Casimir bounds for a Heisenberg magnet on the infinite square bilayer

Site i has spin sᵢ and spin vector Sᵢ (ħ = 1), for which its name also stands. Letters name the sites of a cell, subscripts give the cell's coordinates, and H is the sum of h over all translations. Enclose the ground-state energy per cell, e₀, for
  (a) h = a₀₀·a₁₀ + a₀₀·a₀₁ + b₀₀·b₁₀ + b₀₀·b₀₁ + a₀₀·b₀₀, with all spins 1
  (b) h = 3a₀₀·a₁₀ + 3a₀₀·a₀₁ + 3b₀₀·b₁₀ + 3b₀₀·b₀₁ + 2a₀₀·b₀₀, with all spins 1
  (c) h = 3a₀₀·a₁₀ + 3a₀₀·a₀₁ + 3b₀₀·b₁₀ + 3b₀₀·b₀₁ + a₀₀·b₀₀, with all spins 5/2
  (d) h = 3a₀₀·a₁₀ + 3a₀₀·a₀₁ + 3b₀₀·b₁₀ + 3b₀₀·b₀₁ + 4a₀₀·b₀₀, with all spins 1

(a) Giving each term its own lowest eigenvalue, e₀ ≥ −10. Larger blocks can do better, and the addition of angular momenta solves some of them. Translates of a term count as the same term.

If the spins of two groups of sites add up to p ≥ q, the scalar product of their spin vectors is at least −q(p + 1). Allowing stars (a site with some of its neighbours), write h as the sum of the left sides in
  (1/2)a₁₁·(a₁₀ + a₀₁ + b₁₁ + a₂₁ + a₁₂) ≥ −(1/2)·1·6 = −3
  (1/2)b₁₁·(b₁₀ + b₀₁ + a₁₁ + b₂₁ + b₁₂) ≥ −3
The shared terms add up: (1/2)·2 = 1 for a₀₀·a₀₁, a₀₀·a₁₀, b₀₀·b₀₁, b₀₀·b₁₀; 1/2 + 1/2 = 1 for a₀₀·b₀₀. So e₀ ≥ −6. Allowing bipartite blocks (two groups with every bond between them) gains nothing.

For an upper bound, take the state, repeated under the translations (x, y) with x + y even, with
  a₀₀ᶻ = b₁₀ᶻ = −1, a₁₀ᶻ = b₀₀ᶻ = 1
A bond between separate factors of the state gives ⟨Sᵢᶻ⟩⟨Sⱼᶻ⟩. Two cells give e₀ ≤ [−1 − 1 − 1 − 1 − 1 − 1 − 1 − 1 − 1 − 1]/2 = −5.

Hence −6 ≤ e₀ ≤ −5, a gap of 20% of the trial energy's depth below the spectrum's mean (at 0).

(b) Term by term, e₀ ≥ −28.

Allowing stars, write h as the sum of the left sides in
  (3/2)a₁₁·(a₁₀ + a₀₁ + b₁₁ + a₂₁ + a₁₂) ≥ −(3/2)·1·6 = −9
  b₁₁·(b₁₀ + b₀₁ + b₂₁ + b₁₂) ≥ −1·5 = −5
  (1/2)b₁₁·(b₁₀ + b₀₁ + a₁₁ + b₂₁ + b₁₂) ≥ −3
Here (3/2)·2 = 3 for a₀₀·a₀₁, a₀₀·a₁₀; 3/2 + 1/2 = 2 for a₀₀·b₀₀; 1·2 + (1/2)·2 = 3 for b₀₀·b₀₁, b₀₀·b₁₀. So e₀ ≥ −17. Allowing bipartite blocks gains nothing.

For an upper bound, take the state, repeated under the translations (x, y) with x + y even, with
  a₀₀ᶻ = b₁₀ᶻ = 1, a₁₀ᶻ = b₀₀ᶻ = −1
Two cells give e₀ ≤ [3·(−1) + 3·(−1) + 3·(−1) + 3·(−1) + 2·(−1) + 3·(−1) + 3·(−1) + 3·(−1) + 3·(−1) + 2·(−1)]/2 = −14.

Hence −17 ≤ e₀ ≤ −14, a gap of 21% of the trial energy's depth below the spectrum's mean (at 0).

(c) Term by term, e₀ ≥ −455/4.

Allowing stars, write h as the sum of the left sides in
  (1/2)a₁₁·(a₁₀ + a₀₁ + a₂₁ + a₁₂) ≥ −(1/2)·(5/2)·11 = −55/4
  a₁₁·(a₁₀ + a₀₁ + b₁₁ + a₂₁ + a₁₂) ≥ −(5/2)·(27/2) = −135/4
  (3/2)b₁₁·(b₁₀ + b₀₁ + b₂₁ + b₁₂) ≥ −(3/2)·(5/2)·11 = −165/4
Here (1/2)·2 + 1·2 = 3 for a₀₀·a₀₁, a₀₀·a₁₀; (3/2)·2 = 3 for b₀₀·b₀₁, b₀₀·b₁₀. So e₀ ≥ −355/4 = −88.75. Allowing bipartite blocks gains nothing.

For an upper bound, take the state, repeated under the translations (x, y) with x + y even, with
  a₀₀ᶻ = b₁₀ᶻ = 5/2, a₀₁ᶻ = b₀₀ᶻ = −5/2
Two cells give e₀ ≤ [3·(5/2)·(−5/2) + 3·(5/2)·(−5/2) + 3·(−5/2)·(5/2) + 3·(−5/2)·(5/2) + (5/2)·(−5/2) + 3·(−5/2)·(5/2) + 3·(−5/2)·(5/2) + 3·(5/2)·(−5/2) + 3·(5/2)·(−5/2) + (−5/2)·(5/2)]/2 = −325/4 = −81.25.

Hence −88.75 ≤ e₀ ≤ −81.25, a gap of 9.2% of the trial energy's depth below the spectrum's mean (at 0).

(d) Term by term, e₀ ≥ −32.

Allowing stars, write h as the sum of the left sides in
  a₀₀·b₀₀ ≥ −1·2 = −2
  (3/2)a₁₁·(a₁₀ + a₀₁ + b₁₁ + a₂₁ + a₁₂) ≥ −(3/2)·1·6 = −9
  (3/2)b₁₁·(b₁₀ + b₀₁ + a₁₁ + b₂₁ + b₁₂) ≥ −9
Here 1 + 3/2 + 3/2 = 4 for a₀₀·b₀₀; (3/2)·2 = 3 for a₀₀·a₀₁, a₀₀·a₁₀, b₀₀·b₀₁, b₀₀·b₁₀. So e₀ ≥ −20. Allowing bipartite blocks gains nothing.

For an upper bound, take the state, repeated under the translations (x, y) with x + y even, with
  a₀₀ᶻ = b₁₀ᶻ = −1, a₁₀ᶻ = b₀₀ᶻ = 1
Two cells give e₀ ≤ [3·(−1) + 3·(−1) + 3·(−1) + 3·(−1) + 4·(−1) + 3·(−1) + 3·(−1) + 3·(−1) + 3·(−1) + 4·(−1)]/2 = −16.

Hence −20 ≤ e₀ ≤ −16, a gap of 25% of the trial energy's depth below the spectrum's mean (at 0).